Building the Kantorovich potential of six electrons on 11 sites of a triangular lattice

A finite lattice model has six electrons, at most one per site. Along two unit vectors at 60°, the sites are A (2,0), B (3,0), C (0,1), D (1,1), E (3,1), F (4,1), G (0,2), H (1,2), J (0,3), K (1,3), L (2,3):

     A B
  C D   E F
   G H
    J K L

The Coulomb pair energy 36/r is rounded to w = 36, 21, 18, 14, 12, 10, 10, 9 at squared distances r² = 1, 3, 4, 7, 9, 12, 13, 16. The mean occupations are ρ = A 0.25, B 0.15, C 0.95, D 0.65, E 0.2, F 0.15, G 0.95, H 0.75, J 0.95, K 0.7, L 0.3. A plan is a mixture of configurations (lists of occupied sites) with these means, and V is the least mean repulsion of any plan. No quantum state with these occupations has less.

The pair energies are
   B  C  D  E  F  G  H  J  K  L
A 36 21 36 21 14 18 21 14 14 12
B    14 21 36 21 14 18 12 14 14
C       36 12  9 36 21 18 14 10
D          18 12 36 36 21 18 14
E             36 14 21 14 18 21
F                10 14 10 14 18
G                   36 36 21 14
H                      36 36 21
J                         36 18
K                            36

Given any potential u on the sites, call a configuration's repulsion minus its sum of u its net energy. If c is the lowest of the 462 net energies, averaging gives V ≥ c + Σ u_i ρ_i. Start from u = 0. The lowest configuration is ABCFJL, so V ≥ c = 36 + 21 + 14 + 14 + 12 + 14 + 21 + 12 + 14 + 9 + 18 + 10 + 10 + 18 + 18 = 241.

If every lowest configuration has at most k electrons in a set S, but ρ(S) > k, raising u on S by δ gains δ(ρ(S) − k), until a fuller configuration ties. Each step scans many sets for an S with a large gain. It lists the configurations that are lowest, then one that ties with them soonest and its present net energy.
1. S = ADGHJK has ρ = 4.25 but gets 2 from ABCFJL. ACFHJL has 3 there, at 257, so δ = 16. Now u = (16, 0, 0, 16, 0, 0, 16, 16, 16, 16, 0), c = 209, V ≥ 277.
2. S = CDGHJ has ρ = 4.25 but gets at most 3 from ABCFJL, ACFHJL. CDFHJL has 4 there, at 294 − 16 − 16 − 16 = 246, so δ = 37. Now u = (16, 0, 37, 53, 0, 0, 53, 53, 53, 16, 0), c = 98, V ≥ 323.25.
3. S = DEGHK has ρ = 3.25 but gets at most 2 from ACFHJL, CDFHJL. CDFGJK has 3 there, at 327 − 37 − 53 − 53 − 53 − 16 = 115, so δ = 17. Now u = (16, 0, 37, 70, 17, 0, 70, 70, 53, 33, 0), c = 64, V ≥ 344.5.
4. S = ACDGHJKL has ρ = 5.5 but gets 5 from CDFGJK, CDFHJL. ACGHJL has 6 there, at 332 − 16 − 37 − 70 − 70 − 53 = 86, so δ = 22. Now u = (38, 0, 59, 92, 17, 0, 92, 92, 75, 55, 22), c = −46, V ≥ 355.5.
5. S = BGHJK has ρ = 3.5 but gets at most 3 from ACGHJL, CDFGJK, CDFHJL. DFGHJK has 4 there, at 372 − 92 − 92 − 92 − 75 − 55 = −34, so δ = 12. Now u = (38, 12, 59, 92, 17, 0, 104, 104, 87, 67, 22), c = −82, V ≥ 361.5.
6. S = BCDEH has ρ = 2.7 but gets 2 from ACGHJL, CDFGJK, DFGHJK. CDFGHJ has 3 there, at 367 − 59 − 92 − 104 − 104 − 87 = −79, so δ = 3. Now u = (38, 15, 62, 95, 20, 0, 104, 107, 87, 67, 22), c = −88, V ≥ 363.6.
7. S = BCEFGHJKL has ρ = 5.1 but gets 5 from ACGHJL, CDFGHJ, CDFGJK, CDGHJL, DFGHJK. BCGHJK has 6 there, at 362 − 15 − 62 − 104 − 107 − 87 − 67 = −80, so δ = 8. Now u = (38, 23, 70, 95, 28, 8, 112, 115, 95, 75, 30), c = −128, V ≥ 364.4.
8. S = ACDEHK has ρ = 3.5 but gets 3 from ACGHJL, BCGHJK, CDFGHJ, CDFGJK, CDGHJL, CFGHJK, DFGHJK. ACGHJK has 4 there, at 378 − 38 − 70 − 112 − 115 − 95 − 75 = −127, so δ = 1. Now u = (39, 23, 71, 96, 29, 8, 112, 116, 95, 76, 30), c = −131, V ≥ 364.9.
9. S = ABD has ρ = 1.05 but gets at most 1 from ACGHJK, ACGHJL, BCGHJK, CDEGJK, CDFGHJ, CDFGJK, CDFHJK, CDGHJL, CFGHJK, DFGHJK. BDGHJK has 2 there, at 391 − 23 − 96 − 112 − 116 − 95 − 76 = −127, so δ = 4. Now u = (43, 27, 71, 100, 29, 8, 112, 116, 95, 76, 30), c = −135, V ≥ 365.1.
10. S = ABCDEFGHKL has ρ = 5.05 but gets 5 from ACGHJK, ACGHJL, BCGHJK, BDGHJK, CDEGJK, CDFGHJ, CDFGJK, CDFHJK, CDGHJL, DFGHJK. CDFGHK has 6 there, at 349 − 71 − 100 − 8 − 112 − 116 − 76 = −134, so δ = 1. Now u = (44, 28, 72, 101, 30, 9, 113, 117, 95, 77, 31), c = −140, V ≥ 365.15.

The lowest configurations can now be mixed into ρ, and such a plan attains the bound:
probability | configuration | repulsion | sum of u
0.25 | CDGHJL | 389 | 529
0.2 | ACGHJK | 378 | 518
0.2 | CDEGJK | 348 | 488
0.1 | BCGHJK | 362 | 502
0.05 | ACGHJL | 332 | 472
0.05 | BDGHJK | 391 | 531
0.05 | CDFGHK | 349 | 489
0.05 | CDFGJK | 327 | 467
0.05 | CDFHJK | 331 | 471
Hence V = 0.25·389 + 0.2·378 + 0.2·348 + 0.1·362 + 0.05·332 + 0.05·391 + 0.05·349 + 0.05·327 + 0.05·331 = 365.15, which is 27.79 below the mean field, Σ_{i<j} w_ij ρ_i ρ_j ≈ 392.94. Relative to that 27.79, the gap was 447% initially, 151% after step 2, 13% after step 5, 0.90% after step 8 and 0.18% after step 9.

Other starting points would have given:
trial potential | u, rounded | lowest | V ≥ | gap
the Hartree potential Σ_{j≠i} w_ij ρ_j | 115, 99, 114, 150, 100, 75, 149, 158, 132, 128, 102 | BCDHJL | 341.3 | 86%
the Fermi–Amaldi potential, 5/6 of Σ_{j≠i} w_ij ρ_j | 96, 82, 95, 125, 84, 62, 124, 131, 110, 107, 85 | ACFHJL | 332.85 | 116%
the potential of ρ less the one unit of charge nearest the site (its own first) | 88, 74, 113, 137, 79, 56, 147, 149, 130, 117, 77 | CDEGJK | 358.6 | 24%